Bounds on the spin states of a ligand-bridged chain of four spin-1/2 ions, with a hole

The cluster has seven orbitals and nine electrons, with model parameters in eV:
- ions A, B, C and D: orbital d₁ at ε = −2; U = 4
- ligands L, M and P: orbital p at ε = 0; no interaction
Each atom has Σ εᵢnᵢ + U Σ nᵢ↑nᵢ↓. The hopping −t Σσ (c†ᵢσ cⱼσ + h.c.) has t = 1.2 for A(d₁)–L(p), B(d₁)–L(p), B(d₁)–M(p), C(d₁)–M(p), C(d₁)–P(p) and D(d₁)–P(p).

E(S) is this finite model's lowest energy with total spin S, measured from −8 eV, the rounded minimum without hopping. Which spin is lowest, and how much of the Hilbert space does a proof need?

Bounds are rounded outwards (lower ones down, upper ones up, after a tiny safety margin that can shift even round values). Differences and percentages come from the printed numbers.

Write n(s) for an atom with n electrons and spin s. The atomic multiplets used below are
- A, B, C and D: 0(0) at 0; 1(1/2) at −2; 2(0) at 0
- L, M and P: 0 for any filling

Sort the states of spin S into classes by the multiplet on each atom, merging classes that differ by a symmetry of the bond pattern. If a state's parts have lengths xₖ, then ⟨H⟩ ≥ Σ fₖxₖ² − 2Σ τₖₗxₖxₗ, where fₖ is class k's atomic energy and τₖₗ, for l < k, is the norm of the hopping between two classes. So this comparison matrix's lowest eigenvalue bounds E(S) from below. The matrix has 136 classes for S = 1/2, 82 classes for S = 3/2 and 12 classes for S = 5/2, of which the table lists the main ones.

class | A L B M C P D | f | τ to earlier rows, S = 1/2 | τ to earlier rows, S = 3/2 | τ to earlier rows, S = 5/2 | x² at the bound, S = 1/2 | true weight
1 | 1(1/2) 2(0) 1(1/2) 1(1/2) 1(1/2) 2(0) 1(1/2) | 0 | – | – | – | 0.081 | 0.107
2 | 1(1/2) 2(0) 1(1/2) 2(0) 1(1/2) 1(1/2) 1(1/2) | 0 | – | – | – | 0.133 | 0.137
3 | 1(1/2) 1(1/2) 2(0) 2(0) 1(1/2) 1(1/2) 1(1/2) | 2 | 1.20 to 2 | 1.20 to 2 | 1.20 to 2 | 0.040 | 0.039
4 | 1(1/2) 2(0) 1(1/2) 1(1/2) 2(0) 1(1/2) 1(1/2) | 2 | 1.70 to 1, 1.20 to 2 | 1.70 to 1, 1.20 to 2 | 1.70 to 1, 1.20 to 2 | 0.080 | 0.089
5 | 1(1/2) 2(0) 1(1/2) 2(0) 0(0) 2(0) 1(1/2) | 2 | 2.08 to 1, 1.70 to 2 | 2.08 to 1, 1.70 to 2 | no such state | 0.053 | 0.060
6 | 1(1/2) 2(0) 2(0) 0(0) 1(1/2) 2(0) 1(1/2) | 2 | 2.08 to 1 | 2.08 to 1 | no such state | 0.018 | 0.023
7 | 1(1/2) 2(0) 2(0) 1(1/2) 1(1/2) 1(1/2) 1(1/2) | 2 | 1.20 to 2 | 1.20 to 2 | 1.20 to 2 | 0.027 | 0.025
8 | 2(0) 0(0) 1(1/2) 2(0) 1(1/2) 2(0) 1(1/2) | 2 | 1.70 to 2 | 1.70 to 2 | no such state | 0.026 | 0.025
9 | 2(0) 1(1/2) 1(1/2) 1(1/2) 1(1/2) 2(0) 1(1/2) | 2 | 1.70 to 1 | 1.70 to 1 | 1.70 to 1 | 0.065 | 0.065
10 | 2(0) 1(1/2) 1(1/2) 2(0) 1(1/2) 1(1/2) 1(1/2) | 2 | 1.20 to 2 | 1.20 to 2 | 1.20 to 2 | 0.054 | 0.048
11 | 1(1/2) 1(1/2) 2(0) 1(1/2) 2(0) 1(1/2) 1(1/2) | 4 | 1.70 to 3, 1.70 to 4 | 1.70 to 3, 1.70 to 4 | 1.70 to 3, 1.70 to 4 | 0.015 | 0.015
12 | 2(0) 0(0) 2(0) 1(1/2) 1(1/2) 2(0) 1(1/2) | 4 | 1.70 to 4, 1.20 to 8, 1.70 to 9 | 1.70 to 4, 1.20 to 8, 1.70 to 9 | no such state | 0.026 | 0.026
13 | 2(0) 1(1/2) 1(1/2) 1(1/2) 2(0) 1(1/2) 1(1/2) | 4 | 1.20 to 4, 1.20 to 9, 1.20 to 10 | 1.20 to 4, 1.20 to 9, 1.20 to 10 | 1.20 to 4, 1.20 to 9, 1.20 to 10 | 0.029 | 0.026
14 | 2(0) 1(1/2) 1(1/2) 2(0) 0(0) 2(0) 1(1/2) | 4 | 1.20 to 5, 1.70 to 9, 1.70 to 10 | 1.20 to 5, 1.70 to 9, 1.70 to 10 | no such state | 0.023 | 0.021
the rest | … | … | … | … | … | 0.330 | 0.294

With their entries unrounded, the whole matrices' lowest eigenvalues are at least −5.843, −5.445 and −2.403. Next, keep all states below a cut in f. Alone they give an upper bound. Keeping their coupling to the rest, whose own block is replaced by floors from its comparison matrix, gives a lower bound. For S = 1/2 the cuts keep 15, 107 and 281 of 490 states. The last row is a verified diagonalization, and the others took 2.4 s in all.

method | E(1/2) | E(3/2) | E(5/2)
classes by charge alone | ≥ −5.843 | ≥ −5.445 | ≥ −2.403
classes by multiplet | ≥ −5.843 | ≥ −5.445 | ≥ −2.403
cut at 1 eV | [−5.843, 0.001] | [−5.445, 0.001] | [−2.403, 0.001]
cut at 3 eV | [−5.843, −3.533] | [−5.444, −3.503] | [−2.403, −1.965]
cut at 6 eV | [−5.694, −4.746] | [−4.729, −4.505] | [−2.403, −2.402]
all states | [−5.3063, −5.3062] | [−4.6804, −4.6803] | [−2.4022, −2.4021]

For S = 1/2 the multiplet bound misses the last row's upper end by 0.5368 eV, or 10% of |E(1/2)|, which measures the gain from hopping. Making the true state's couplings between classes all negative changes nothing, so the slack comes from its parts not attaining the norms and floors. The ground state is a doublet, and the quartet is 625.8 to 626.0 meV higher. Given its upper bound, the rows down to the cut at 6 eV already exclude the other spins shown.

With every hopping scaled, the bound by multiplet and a numerical eigenvector give these brackets.

factor | E(1/2) | E(3/2) | E(5/2) | width/|E(1/2)|
0.25 | [−0.601, −0.544] | [−0.599, −0.528] | [−0.22965, −0.22964] | 10%
0.5 | [−2.000, −1.809] | [−1.953, −1.699] | [−0.80452, −0.80451] | 11%
1.5 | [−10.199, −9.322] | [−9.264, −7.955] | [−4.20801, −4.20800] | 9.4%
2 | [−14.717, −13.514] | [−13.187, −11.339] | [−6.08434, −6.08433] | 8.9%